Barta's bound for the Heisenberg model on a 10-site fragment of the simple cubic lattice

For 10 spins 1/2, H = Σ Sᵢ·Sⱼ over 11 bonds: 1–2, 1–4, 2–3, 2–5, 4–5, 4–7, 6–7, 6–9, 7–10, 8–9, 9–10. Bound the lowest energy E with total Sᶻ = 0, and the step from E to the lowest energy with Sᶻ = 1.

Bounds are rounded outwards (lower ones down, upper ones up) unless marked “about”. Errors and the step's range come from the printed bounds.

Rotating the sublattice {1,3,5,7,9} by π about z (Marshall) makes every exchange element −1/2, so E ≥ min Hψ/ψ for any ψ > 0 on the 252 configurations with 5 spins down. By Lieb–Mattis the ground state has spin (5 − 5)/2 = 0, so E is its energy. If a counts antiparallel bonds, ψ = 1 has Hψ/ψ = 2.75 − a. As a is at most 11 and averages 11×2×5×5/(10×9) = 55/9, −8.25 ≤ E ≤ −3.361.

Take ψ = tᵃ with t = 1.35. Exchanging an antiparallel bond's spins adds −½t^(the change in a) to the diagonal energy. The worst configuration at each a:
a | configurations | down spins of the worst | Hψ/ψ
11 | 2 | {1,3,5,7,9} | −2.75 − ½(2t⁻² + 8t⁻³ + t⁻⁴) ≥ −5.075
9 | 10 | {2,3,4,7,9} | −1.75 − ½(6t⁻¹ + t⁻² + 2t⁻³) ≥ −4.654
8 | 40 | {2,4,6,7,8} | −1.25 − ½(t³ + t + 1 + 2t⁻¹ + t⁻² + 2t⁻³) ≥ −5.077
7 | 48 | {1,2,6,7,8} | −0.75 − ½(4t + 3) ≥ −4.950
6 | 56 | {1,3,4,7,8} | −0.25 − ½(t³ + t² + 3t + 1) ≥ −4.917
5 | 64 | {1,3,4,6,7} | 0.25 − ½(3t³ + t + 1) ≥ −4.616
4 | 24 | {1,4,5,6,7} | 0.75 − ½(2t³ + 2t) ≥ −3.061
3 | 6 | {1,2,4,5,8} | 1.25 − ½(t⁴ + 2t²) ≥ −2.234
1 | 2 | {1…5} | 2.25 − ½(t⁴) ≥ 0.589
So E ≥ −5.077. Raising t worsens the row a = 8, and lowering it a = 11. Numerically, those values of a hold 33% and 26% of the true state's weight.

For comparison, H is the sum of the stars of 1, 2 and 3 bonds around {1,3,5,7,9}, with the minima −(1 + 2)/4, −(2 + 2)/4 and −(3 + 2)/4, so E ≥ −0.75 − 2×1 − 2×1.25 = −5.25.

The eigenvector certifies −4.53980 ≤ E ≤ −4.53979. Barta's and Rayleigh's bounds, each optimized, with parameters counted after symmetry and errors relative to that upper end:
  tᵃ (1 parameter): −5.077 (12%) and −4.392 (3.3%)
  a factor per bond (4 parameters): −4.858 (7.0%) and −4.424 (2.6%)
  + pairs at distance 2 (8 parameters): −4.711 (3.8%) and −4.506 (0.74%)
  + all pairs (13 parameters): −4.623 (1.8%) and −4.516 (0.52%)
Rayleigh's best t is about 1.509, and at its unrounded value Barta's bound is about −6.2.

With 4 spins down, such functions give [−4.537, −4.4797]. So by them alone the singlet–triplet gap lies between −4.537 + 4.516 = −0.021 and −4.4797 + 4.623 = 0.1433, which doesn't even show its sign. That sector's eigenvector certifies [−4.48084, −4.48083], and the two eigenvectors narrow the difference to [0.05895, 0.05897].